Six protons and six neutrons in the 0f7/2 shell with a delta force: bounds on the lowest I = 0, T = 0 level

Six protons and six neutrons occupy one j = 7/2 orbit, a finite basis of 16 states, as in the simplest model of ⁵²Fe on a ⁴⁰Ca core. In MeV,
H = −2 n₀ − 1.57 n₁ − 0.48 n₂ − 0.74 n₃ − 0.23 n₄ − 0.7 n₅ − 0.12 n₆ − 1.22 n₇,
where n_J counts the pairs of angular momentum J = 0, …, 7 (isospin 1 for even J, 0 for odd). The pair energies are those of an attractive contact force whose spin-triplet strength is 1.5 times its singlet strength, scaled and rounded. Bound E, the lowest of the three levels with total spin I = 0 and isospin T = 0.

Bounds are rounded outwards (lower ones down, upper ones up), and the certificate's collected terms down. Gaps and percentages come from the printed numbers.

⟨H⟩ depends only on the mean n_J ≥ 0, so minimizing it under any conditions that every state obeys bounds E from below. There are 12·11/2 = 66 pairs, so E ≥ 66·(−2) = −132. Written as a sum over pairs, T² fixes Y = n₀ + n₂ + n₄ + n₆ at T(T + 1)/2 + 3·12·10/8 = 45. Likewise I² fixes X = 2 n₁ + 6 n₂ + 12 n₃ + 20 n₄ + 30 n₅ + 42 n₆ + 56 n₇ at I(I + 1) + 12·10·j(j + 1) = 1890. These sum rules give −83.66, at n₀ = 28, n₆ = 17 and n₇ = 21.

The square of the rank-k multipole operator (k = 2, …, 7) can't be negative. Recoupled into pairs, it is G_k = 12 + 2 Σ R_k(J) n_J ≥ 0, with R_k(J) = −8(−1)^J{7/2 7/2 J; 7/2 7/2 k} (a 6j symbol). The isovector one (k ≥ 1) is G′_k = 36 + 2 (Σ_(J even) − 3 Σ_(J odd)) R_k(J) n_J ≥ 0. The four holes form pairs too. In a channel of w = 2J + 1 (singlet) or 3(2J + 1) (triplet) states, reordering the operators counts h_J = n_J + w(1 − 2·12/16) ≥ 0 of them, so n₀ ≥ 3/2, n₁ ≥ 3/2, n₂ ≥ 15/2, n₃ ≥ 7/2, n₄ ≥ 27/2, n₅ ≥ 11/2, n₆ ≥ 39/2 and n₇ ≥ 15/2. The SO(5) quasi-spin Casimir gives n₀ = [(12 − v)(10 − v)/4 + t(t + 1)]/8 at seniority v and reduced isospin t. State counting allows (v, t) = (0, 0) and (4, 0), with n₀ = 15/4 and 3/2, so n₀ ≤ 15/4.

Of these 22 inequalities the minimum violates 14. Each step imposes the violated one that raises the bound most. Only the closest runners-up are named, and bounds come from the unrounded minima.
1. Imposing n₀ ≤ 15/4 gives E ≥ −48.26, at n₀ = 15/4, n₂ = 679/24, n₆ = 311/24 and n₇ = 21. In its place, G₇ (which was −44) would give −61.56, G′₃ (which was −64) would give −62.36 and G₅ (which was −48) would give −62.41.
2. Imposing n₅ ≥ 11/2 gives E ≥ −43.97, at n₀ = 15/4, n₂ ≈ 24.32, n₅ = 11/2, n₆ ≈ 16.93 and n₇ = 31/2. In its place, n₃ ≥ 7/2 would give −45.04, n₄ ≥ 27/2 would give −46.77 and G′₁ (which was −107) would give −46.78.
3. Imposing n₃ ≥ 7/2 gives E ≥ −40.75, at n₀ = 15/4, n₂ = 481/24, n₃ = 7/2, n₅ = 11/2, n₆ = 509/24 and n₇ = 12. In its place, n₄ ≥ 27/2 would give −42.48.
4. Imposing n₄ ≥ 27/2 gives E ≥ −39.26, at n₀ = 15/4, n₂ = 283/24, n₃ = 7/2, n₄ = 27/2, n₅ = 11/2, n₆ = 383/24 and n₇ = 12. In its place, G′₃ (which was −19) would give −39.77.
5. Imposing n₆ ≥ 39/2 gives E ≥ −38.82, at n₀ = 15/4, n₁ = 85/36, n₂ = 33/4, n₃ = 7/2, n₄ = 27/2, n₅ = 11/2, n₆ = 39/2 and n₇ = 347/36. In its place, G₇ (which was −6.8) would give −38.83.
6. G₃ = 12 − (462 n₀ + 286 n₁ + 22 n₂ − 186 n₃ − 202 n₄ + 6 n₅ + 238 n₆ − 98 n₇)/231 is −46/63 there. Imposing G₃ ≥ 0 gives E ≥ −38.60, at n₀ = 15/4, n₁ = 217/80, n₂ ≈ 6.89, n₃ = 7/2, n₄ ≈ 14.86, n₅ = 11/2, n₆ = 39/2 and n₇ = 743/80.
7. G₅ = 12 − (6006 n₀ + 286 n₁ − 3146 n₂ + 78 n₃ + 2678 n₄ − 2178 n₅ + 742 n₆ − 98 n₇)/3003 is −2.4 there. Imposing G₅ ≥ 0 gives E ≥ −38.51, at n₀ = 15/4, n₁ = 67/32, n₂ ≈ 8.103, n₃ = 31/8, n₄ ≈ 13.647, n₅ = 11/2, n₆ = 39/2 and n₇ = 305/32. In its place, n₂ ≥ 15/2 would give −38.55.
Now all 22 hold, and n₃ ≥ 7/2 and n₄ ≥ 27/2 are no longer tight. For a certificate, subtract the conditions with rounded multipliers, collect terms, and give all 66 pairs the lowest coefficient:
H ≥ H − 0.605 (15/4 − n₀) − 0.505 h₅ − 1.08 h₆ − 0.44 G₃ − 0.0394 G₅ − 0.571 (Y − 45) + 0.00715 (X − 1890)
≥ 27.9974 − 1.0072 n₀ − 1.0072 n₁ − 1.0075 n₂ − 1.0075 n₃ − 1.0077 n₄ − 1.0077 n₅ − 1.0077 n₆ − 1.0076 n₇
≥ 27.9974 − 66·1.0077 ≥ −38.52. The unrounded certificate, which isn't printed, proves the stronger −38.51.
Leaving out one group at a time, the linear program falls to −39.31 without the hole pairs and to −38.82 without the odd-rank G_k, and can spare seniority, the G′_k or the even-rank G_k.

Trial states in this sector bound E from above. The one of seniority 0, with n_J ≈ 3.75, 1.75, 7.64, 4.08, 13.75, 6.42, 19.86, 8.75, gives E ≤ −37.64. One of greatest G₂, with n_J ≈ 3.00, 2.33, 8.91, 3.66, 13.59, 5.51, 19.50, 9.50, gives E ≤ −37.55. The best I = 0, T = 0 vector in 72 determinants (30 ms), with n_J ≈ 3.56, 2.07, 8.10, 3.80, 13.75, 5.90, 19.59, 9.23, gives E ≤ −37.977. The best vector's excess of 0.543 MeV over −38.52 comes from the certificate's terms (multiplier times value in the unrounded state), led by 0.505·0.401 for h₅ (37%), 0.605·0.189 for (15/4 − n₀) (21%), 1.08·0.0900 for h₆ (18%), 0.44·0.198 for G₃ (16%) and 0.0394·0.554 for G₅ (4%). The other 4% is rounding and smaller terms.

For O of the form a†a†a† (T1) or a†a†a (T2), the three-body terms of O†O + OO† ≥ 0 cancel, which leaves 37 matrix conditions on the n_J, of size ≤ 8. Step 7 violates twelve, above all T2 at rank 3/2 and isospin 1/2. That one implies −94 n₀ − 94 n₁ + 92 n₂ + 39 n₃ + 102 n₅ − 41 n₆ − 12 n₇ ≥ 0, where step 7 has −5.6, and this cut alone gives −38.49. With all 37, a minimum (uncertified) has n_J ≈ 3.53, 2.12, 8.20, 3.77, 13.72, 5.78, 19.55, 9.33.
conditions | E ≥ | gap | time
sum rules | −83.66 | 1105% | <1 ms
linear program | −38.51 | 13% | 3 ms
+ T1 | −38.51 | 13% | 30 ms
+ T2 | −38.046 | 1.7% | 70 ms
Gaps to the upper bound are shares of the 4.136 MeV of binding below −33.841, the mean energy of all T = 0 states. So −38.046 ≤ E ≤ −37.977 MeV, with the lower bound from the T2 row, whose own certificate isn't printed.

Adding ⟨H⟩ ≤ −37.97 and extremizing each n_J encloses its mean in the true lowest state.
J | linear program | + T1, T2
0 | 3.18 to 3.75 | 3.34 to 3.68
1 | 1.78 to 2.75 | 1.94 to 2.31
2 | 7.70 to 8.82 | 7.88 to 8.56
3 | 3.50 to 4.47 | 3.57 to 4.08
4 | 13.50 to 14.37 | 13.50 to 13.98
5 | 5.50 to 6.56 | 5.50 to 6.17
6 | 19.50 to 19.94 | 19.50 to 19.71
7 | 8.94 to 9.60 | 9.09 to 9.49
An average state of this isospin has n₀ = 45/28, so the lowest one has at least 2.0 times as many J = 0 pairs.